Lower bounds from spin-reflection positivity for a C₁₄H₁₄ hydrocarbon with one hexagon in the Pariser–Parr–Pople model

The molecule is C₁₄H₁₄, with the SMILES C=CC=C(C(=C)C=C)c1ccccc1. Its 14 carbons, numbered in that order, have one π orbital each, and the 14 bonds are 1–2–3–4–5–6, 7–8, 9–10–11–12–13–14, 4–9, 5–7 and 9–14. The Hamiltonian is H = −Σ tᵢⱼhᵢⱼ + U Σ nᵢ↑nᵢ↓ + Σ Vᵢⱼ(nᵢ − 1)(nⱼ − 1), where hᵢⱼ = Σσ (c†ᵢσ cⱼσ + h.c.) hops along a bond. The hopping tᵢⱼ is 2.6 eV on 1–2, 3–4, 5–6 and 7–8, 2.2 eV on 2–3, 4–5, 4–9 and 5–7, and 2.4 eV on the other bonds, with U = 11.13 eV. The geometry is idealized as flat, with bonds of 1.4 Å, regular rings, radial bonds from the rings and 120° angles in the chains; 1–2–3–4, 2–3–4–9, 3–4–5–6, 3–4–9–10 and 4–5–7–8 are trans. The last sum has each pair of atoms once. At r Å apart, Vᵢⱼ is the Mataga–Nishimoto form U/(1 + Ur/14.4) rounded to 0.01 eV, which at the shortest distances gives 5.35 eV at 1.40 Å, 3.87 eV at 2.425 Å and 3.52 eV at 2.80 Å.

E(M) is the lowest energy of this finite lattice model with 14 π electrons and Sᶻ = M, that is, with total spin at least M. We certify these energies and the spin gap.

Bounds are rounded outwards (lower ones down, upper ones up), unless marked ≈. Differences and percentages come from the printed numbers, and errors marked < are rounded up.

Atoms 1, 3, 5, 8, 9, 11 and 13 form one sublattice, against seven in the other, and we start from half the difference, M = 0. Exchange particles and holes for the down spins, with a sign on one sublattice. A state becomes a 3432×3432 matrix W, indexed by the occupations a of seven up electrons and b of seven down holes. H acts as L(W) = TW + WT + D∘W, where T is the spinless hopping, ∘ multiplies entries, and D(a, b) = ½Σᵢⱼ Vᵢⱼ(aᵢ − bᵢ)(aⱼ − bⱼ) with Vᵢᵢ = 11.13 eV. Moving one electron from atom 1 to 2 costs D = 11.13 − 5.35 = 5.78 eV. The matrix V has no eigenvalue below 4.48 eV, so the cross term −a·Vb is minus a Gram matrix.

Replacing a Hermitian W by |W| can't raise that term and changes no other, so some lowest state has W₀ ⪰ 0 (Lieb). If W ≻ 0 and L(W) ⪰ eW, then E(0) tr(W₀W) = tr(W₀L(W)) ≥ e tr(W₀W). This matrix form of Barta's bound needs only 3432×3432 factorizations for 11,778,624 amplitudes. The Hückel levels are ±5.3976, ±4.4845, ±3.6289, ±2.8088, ±2.4000, ±1.9102 and ±1.1170 eV. W = 1 has L(W) = 2T, so the lowest seven give e ≈ 2×(−21.7470) = −43.4940 eV. The best determinant found gives −23.10509 eV and a converged Lanczos vector −26.61509 eV. Errors below are measured from the latter, as shares of the correlation energy between the two, 3.51000 eV.

The matrix exp(−βT) is a projected spin-density-wave state, and multiplying its entries by exp(−gD), a Jastrow factor, keeps it positive (β and g are in 1/eV). With tr W² = 1 and δ = 10⁻⁷ added to the diagonal, the largest e and the Rayleigh quotient bracket E(0) (a dash is below −100):

β | g = 0 | g = 0.05 | g = 0.07
0.3 | [−82, −23.3] | [−29.1, −22.5] | [−29.9, −21.6]
0.5 | [–, −23.9] | [−35.7, −25.4] | [−27.8, −25.3]
1.5 | [–, −22.4] | [−97, −25.64] | [−76, −26.17]

The best lower bound here, at β = 0.5 and g = 0.07, errs by 34%, and the best upper bound, at β = 1.5 and g = 0.07, by 13%. The latter state's own lower bound is worse than that of W = 1. Lanczos vectors grown from W = 1 needn't be positive, so δ is tuned for their lower bounds.

steps | least eigenvalue of W | δ | E(0) ≥ | error | E(0) ≤ | error
8 | −0.01 | 0.03 | −31.69 | 145% | −25.148 | 42%
16 | −0.003 | 0.1 | −35.91 | 265% | −26.6111 | 0.11%
32 | −3×10⁻⁶ | 10⁻⁵ | −27.79 | 33% | −26.61509 | <0.0003%

After 95 Lanczos steps, W's eigenvalues begin 0.820, 0.264, 0.218, 0.198 and 0.187, and 382 of the 3432 are below 10⁻⁷. With δ = 10⁻¹⁰ it proves −26.61512 ≤ E(0) ≤ −26.61509 eV, in 350 s. Other sectors go the same way.

M | size of W | free electrons | E(M) ≥ | E(M) ≤ | E(M) − E(M − 1)
0 | 3432 | −43.4940 | −26.6152 | −26.6150 | –
1 | 3003 | −41.2600 | −24.9662 | −24.9661 | [1.6488, 1.6491]
2 | 2002 | −37.4396 | −22.5122 | −22.5121 | [2.4539, 2.4541]
3 | 1001 | −32.6396 | −19.5386 | −19.5385 | [2.9735, 2.9737]
4 | 364 | −27.0220 | −15.6893 | −15.6892 | [3.8492, 3.8494]
5 | 91 | −19.7642 | −11.3985 | −11.3984 | [4.2907, 4.2909]
6 | 14 | −10.7952 | −6.2069 | −6.2068 | [5.1915, 5.1917]
7 | 1 | 0.0000 | 0.0000 | 0.0000 | [6.2068, 6.2069]

So the ground state is a singlet, and the lowest state of higher spin is 1.6488 to 1.6491 eV above it, against 2.2340 eV for free electrons.